Enclosing the natural occupation numbers of hydrogen sulfide

Hydrogen sulfide, H₂S, lies in the yz plane, with z pointing from S along the bisector of its two equal bonds. It has S–H = 1.35 Å and ∠HSH = 92°. Ĥ is the Coulomb Hamiltonian of 8 electrons (10 more are frozen) in 9 orbitals: 4a₁² 2b₂² 5a₁² 2b₁² of Hartree–Fock (RHF) in cc-pVDZ, and the span of their 5 most occupied MP2 natural virtuals. Its rounded integrals define a finite-basis problem, not the continuum one. Energies are in mEh, with totals counted from E(RHF) = −398.694 Eh. The Fock levels are 4a₁ −976 (73% on S), 2b₂ −581 (52% on H), 5a₁ −495 (79% on S), 2b₁ −380 (100% on S), 3b₂ 331 (55% on S), 6a₁ 478, 7a₁ 712, 1a₂ 777 and 3b₁ 778. Percentages are uncertified weights of orbitals on sets of like atoms and, below, of vectors in excitations i → a of the RHF determinant (only the largest are listed).

ψ is the lowest of 1380 ¹A₁ states (in C₂v), and n₁ ≥ … ≥ n₉ are the eigenvalues of its spin-summed one-electron density matrix. Given sharp floors L under its energy and β under the next level, bound them from the energies E and occupations of trial states φ: configuration interaction truncated by excitation rank. Bounds are rounded outwards. Widths are taken from the printed bounds; other table entries, intermediate steps and diagnostics use unrounded values.

As an exception, sums of occupations come from their rounded bounds. The margin (±) from Weyl's inequality is rounded up.

The second ¹A₁ level (61% 2b₂ → 3b₂), rounded down, is β = 494. A verified Cholesky factorization of Ĥ − β plus a rank-one term proves that only ψ lies below it (this step needs the whole matrix, and is not timed below). A converged Temple bound gives L ≈ −87.5872. By Eckart, the angle between φ and ψ has sin²θ ≤ (E − L)/(β − L). Half of any orbital's occupation is a probability, sin²α, and no measurement separates two states by more than their angle, so α moves by at most θ. By min–max this holds for each n_k.

CISD lies 3.4379 above L, so θ ≤ arcsin √(3.4379/581.587) ≈ 0.07697. Its n₅ = 0.0305 has α = 0.1238, so ψ's lies between 2 sin²(0.1238 − θ) and 2 sin²(0.1238 + θ), in [0.004, 0.080]. Its n₄ = 1.9685 has α = 1.4449, so ψ's lies between 2 sin²(1.4449 − θ) and 2 sin²(1.4449 + θ), in [1.918, 1.996]. Weyl's inequality with the trace distance gives only n₅ = 0.0305 ± 0.154, which does not even prove it positive. The last column divides by the uncertified true n₅ = 0.0346.
φ | dimension | ms to find φ | E − L | θ ≤ | true θ (uncertified) | n₄ of φ | of ψ | n₅ of φ | of ψ | width/n₅
RHF | 1 | <0.1 | 87.6 | 0.399 | 0.22 | 2 | [1.698, 2] | 0 | [0, 0.302] | 8.7
CISD | 68 | 1 | 3.44 | 0.0770 | 0.034 | 1.9685 | [1.918, 1.996] | 0.0305 | [0.004, 0.080] | 2.2
CISDT | 280 | 6 | 2.45 | 0.0650 | 0.028 | 1.9675 | [1.926, 1.993] | 0.0318 | [0.007, 0.073] | 1.9
CISDTQ | 723 | 66 | 0.0461 | 0.00890 | 0.0032 | 1.9648 | [1.9599, 1.9694] | 0.0345 | [0.0300, 0.0394] | 0.27
CISDTQ5 | 1125 | 240 | 0.0166 | 0.00534 | 0.0019 | 1.9647 | [1.9618, 1.9675] | 0.0346 | [0.0318, 0.0375] | 0.16
CISDTQ56 | 1334 | 420 | 6.56×10⁻⁵ | 0.000336 | 0.00010 | 1.9647 | [1.96452, 1.96488] | 0.0346 | [0.03443, 0.03479] | 0.010

With CISDTQ56's θ ≤ 0.000336:
occupation | φ's natural orbital | in φ | α | in ψ
n₁ | 99% 4a₁ | 1.99431 | 1.51741 | [1.99423, 1.99438]
n₂ | 100% 2b₁ | 1.97192 | 1.45202 | [1.97176, 1.97208]
n₃ | 100% 2b₂ | 1.96969 | 1.44738 | [1.96952, 1.96986]
n₄ | 99% 5a₁ | 1.96470 | 1.43755 | [1.96452, 1.96488]
n₅ | 100% 3b₂ | 0.03461 | 0.13194 | [0.03443, 0.03479]
n₆ | 99% 6a₁ | 0.02424 | 0.11031 | [0.02409, 0.02439]
n₇ | 100% 1a₂ | 0.01439 | 0.08491 | [0.01427, 0.01450]
n₈ | 100% 3b₁ | 0.01410 | 0.08408 | [0.01399, 0.01422]
n₉ | 99% 7a₁ | 0.01204 | 0.07765 | [0.01193, 0.01214]

The weak occupations, from n₅ on, add up to [0.0987, 0.1001], while 8 less the others gives [0.0988, 0.1000]. Between 0.02 and 1.98, a common rule for choosing active orbitals, lie n₂ to n₆, and provably no others. Lowering L by 0.1 would widen n₅ to [0.028, 0.042], by 1 to [0.016, 0.060] and by 10 to [0, 0.135].

Varying S–H, with new orbitals, CISDTQ56 gives:
S–H | E − L | β − L | θ ≤ | n₄ of φ | of ψ | n₅ of φ | of ψ
1.20 Å | 5.08×10⁻⁵ | 669 | 0.000276 | 1.9678 (5a₁) | [1.96767, 1.96796] | 0.0285 (3b₂) | [0.02841, 0.02869]
1.35 Å | 6.56×10⁻⁵ | 582 | 0.000336 | 1.9647 (5a₁) | [1.96452, 1.96488] | 0.0346 (3b₂) | [0.03443, 0.03479]
1.60 Å | 0.000151 | 425 | 0.000597 | 1.9507 (5a₁) | [1.95031, 1.95106] | 0.0557 (3b₂) | [0.05526, 0.05605]
1.80 Å | 0.000353 | 324 | 0.00105 | 1.9209 (2b₂) | [1.9201, 1.9218] | 0.0862 (3b₂) | [0.0853, 0.0871]
2.20 Å | 0.00178 | 184 | 0.00312 | 1.8018 (2b₂) | [1.7981, 1.8056] | 0.2055 (3b₂) | [0.2017, 0.2093]

So n₅ rises at each step from 1.20 Å to 2.20 Å.